Ground-state bootstrap of a pair of quartic oscillators

On the whole of ℝ², with ħ = 1, H = ½(p_x² + p_y²) + V and
  V = 0.5(x² + y²) + 0.25(x⁴ + y⁴) + (x² − y²)².
Bound the ground energy E₀ on both sides.

Bounds, including derived ones, are rounded outwards (lower ones down, upper ones up). Widths and growth factors come from the printed numbers, and keep two significant digits.

Expanded, V = 1.25x⁴ − 2x²y² + 1.25y⁴ + 0.5x² + 0.5y². The ground state is invariant under y → −y, x → −x and (x, y) → (y, x). The partial derivatives of V are
  V_x = 5x³ − 4xy² + x
  V_y = −4x²y + 5y³ + y
Stationarity, ⟨[H, O]⟩ = 0, gives
  O = xp_x: ⟨p_x²⟩ = 5⟨x⁴⟩ − 4⟨x²y²⟩ + ⟨x²⟩
So E₀ = ⟨ε⟩, with ε = 3.75x⁴ − 6x²y² + 3.75y⁴ + x² + y².

Every state has ⟨O†O⟩ ≥ 0, and the ground state also has ⟨O†[H, O]⟩ ≥ 0, as O cannot lower its energy. For O = ∂_x + W, with a polynomial W, these are ⟨P⟩ ≥ 0 and ⟨N⟩ ≥ 0, where
  P = xV_x + W² − W_x, N = ½V_xx − 2WV_x + 0.5|∇W|², and likewise in the other variables.

From below:
  O = ∂_x + 1.2x: P₁ = 5x⁴ − 4x²y² + 2.44x² − 1.2
  O = ∂_y + 1.2y: P₂ = −4x²y² + 5y⁴ + 2.44y² − 1.2
  ε − 0.5P₁ − 0.5P₂ = 1.25x⁴ − 2x²y² + 1.25y⁴ − 0.22x² − 0.22y² + 1.2
This equals 1.09 + vᵀGv, where the positive pivots of G's Gaussian elimination show that it is a sum of squares:
  v = (y², x², 1), G = [1.25, −1, −0.11; −1, 1.25, −0.11; −0.11, −0.11, 0.11], pivots ≈ 1.3, 0.45, 0.013
Hence E₀ ≥ 1.09.

From above:
  O = ∂_x + 3.2x: N₃ = −32x⁴ + 25.6x²y² + 1.1x² − 2y² + 5.62
  O = ∂_y + 3.2y: N₄ = 25.6x²y² − 32y⁴ − 2x² + 1.1y² + 5.62
  −ε − 0.2N₃ − 0.2N₄ = 2.65x⁴ − 4.24x²y² + 2.65y⁴ − 0.82x² − 0.82y² − 2.248
This equals −2.93 + vᵀGv:
  v = (y², x², 1), G = [2.65, −2.12, −0.41; −2.12, 2.65, −0.41; −0.41, −0.41, 0.682], pivots ≈ 2.7, 0.95, 0.048
Hence E₀ ≤ 2.93.

From below:
  O = ∂_x + 1.38x + 0.756x³ − 0.637xy²: P₅ = 0.571536x⁶ − 0.963144x⁴y² + 0.405769x²y⁴ + 7.08656x⁴ − 5.75812x²y² + 0.6364x² + 0.637y² − 1.38
  O = ∂_x + 1.32x + 0.785x³ − 0.54xy²: N₆ = −7.85x⁶ + 11.68x⁴y² − 4.32x²y⁴ − 11.9969875x⁴ + 10.9515x²y² + 0.1458y⁴ + 7.9686x² − 2.7128y² + 1.3712
  O = ∂_y + 1.38y − 0.637x²y + 0.756y³: P₇ = 0.405769x⁴y² − 0.963144x²y⁴ + 0.571536y⁶ − 5.75812x²y² + 7.08656y⁴ + 0.637x² + 0.6364y² − 1.38
  O = ∂_y + 1.32y − 0.54x²y + 0.785y³: N₈ = −4.32x⁴y² + 11.68x²y⁴ − 7.85y⁶ + 0.1458x⁴ + 10.9515x²y² − 11.9969875y⁴ − 2.7128x² + 7.9686y² + 1.3712
  ε − 0.602P₅ − 0.0439N₆ − 0.602P₇ − 0.0439N₈ = 0.000550328x⁶ + 0.01243575x⁴y² + 0.01243575x²y⁴ + 0.000550328y⁶ + 0.00415801125x⁴ − 0.02876522x²y² + 0.00415801125y⁴ + 0.00268358x² + 0.00268358y² + 1.54112864
This equals 1.5404 + Σ vᵀGv:
  v = (y², x², 1), G = [0.00455801125, −0.00438261, −0.00015821; −0.00438261, 0.00455801125, −0.00015821; −0.00015821, −0.00015821, 0.00072864], pivots ≈ 0.0046, 3.4×10⁻⁴, 4.4×10⁻⁴
  v = (xy², x³, x), G = [0.01283575, 0.001217875, −0.005; 0.001217875, 0.000550328, −0.0002; −0.005, −0.0002, 0.003], pivots ≈ 0.013, 4.3×10⁻⁴, 8.8×10⁻⁴
  v = (y³, x²y, y), G = [0.000550328, −0.0002, −0.0002; −0.0002, 0.01, −0.005; −0.0002, −0.005, 0.003], pivots ≈ 5.5×10⁻⁴, 0.0099, 3.4×10⁻⁴
Hence E₀ ≥ 1.5404.

Give weight 1 to x and y and weight 2 to each momentum. Both conditions, for all O up to a total weight, and stationarity, for products of two such O, form a semidefinite program in the moments. Its least and greatest ⟨H⟩ bound E₀, and its duals are checked exactly. The width between the bounds is relative to the zero-point energy, E₀ − min V ≈ 1.56.

constraints | free moments | lower | upper | width | seconds
⟨V⟩ with position moments only | 3 | 0 | none | — | 0.02
weight 2, without ⟨O†[H, O]⟩ ≥ 0 | 3 | 1.10 | none | — | 0.03
weight 2 (8 operators) | 3 | 1.10 | 2.88 | 1.1 | 0.06
weight 3 (16 operators) | 6 | 1.5499 | 1.612 | 0.040 | 0.1
weight 4 (30 operators) | 10 | 1.555130 | 1.5565 | 8.8×10⁻⁴ | 0.08
weight 5 (50 operators) | 15 | 1.55521219 | 1.5552146 | 1.5×10⁻⁶ | 0.2
weight 6 (80 operators) | 21 | 1.55521248 | 1.55521252 | 2.6×10⁻⁸ | 0.4

Trial states give E₀ ≤ 1.5636 (Hartree product) and E₀ ≤ 1.55521249 (44 oscillator states a variable). The bootstrap's upper bound passes the first at weight 4.

With constraints left out at weight 4, each bound's distance from the opposite end of the best interval, [1.55521248, 1.55521249], grows by the factor in brackets:

restriction | lower | upper
momenta appear in no product | 1.542 (×160) | 2.88 (×1000)
no product of two momenta | 1.55473 (×5.8) | 1.5566 (×1.1)
no O above weight 2 mixes variables | 1.5465 (×110) | 1.595 (×31)
⟨O†O⟩ only without momenta | 1.20 (×4300) | 1.70 (×110)
⟨O†[H, O]⟩ ≥ 0 only to weight 3, stationarity kept | 1.5499 (×64) | 1.612 (×44)

The same constraints bound other means. The further columns are uncertified.

mean of | certified at weight 4 | a loose optimum at weight 2, without ⟨O†[H, O]⟩ ≥ 0 | Hartree product state
x² | [0.2720, 0.2733] | 0.4196 | 0.27
x²y² | [0.08349, 0.08417] | 0.18 | 0.072
x⁴ | [0.20169, 0.20194] | 0.1761 | 0.19
p_x² | [0.9456, 0.9469] | 0.60 | 0.95

The loose optimum has ⟨x⁴⟩/⟨x²⟩² = 1.00, as if |x| took a single value, while the true ratio is in [2.700, 2.730]. The covariance of x² and y² is in [0.0087, 0.0102], so they are correlated. The harmonic approximation min V + ½Σω, with min V ≈ 0 and ω ≈ 1, 1, gives 1, which is provably too low.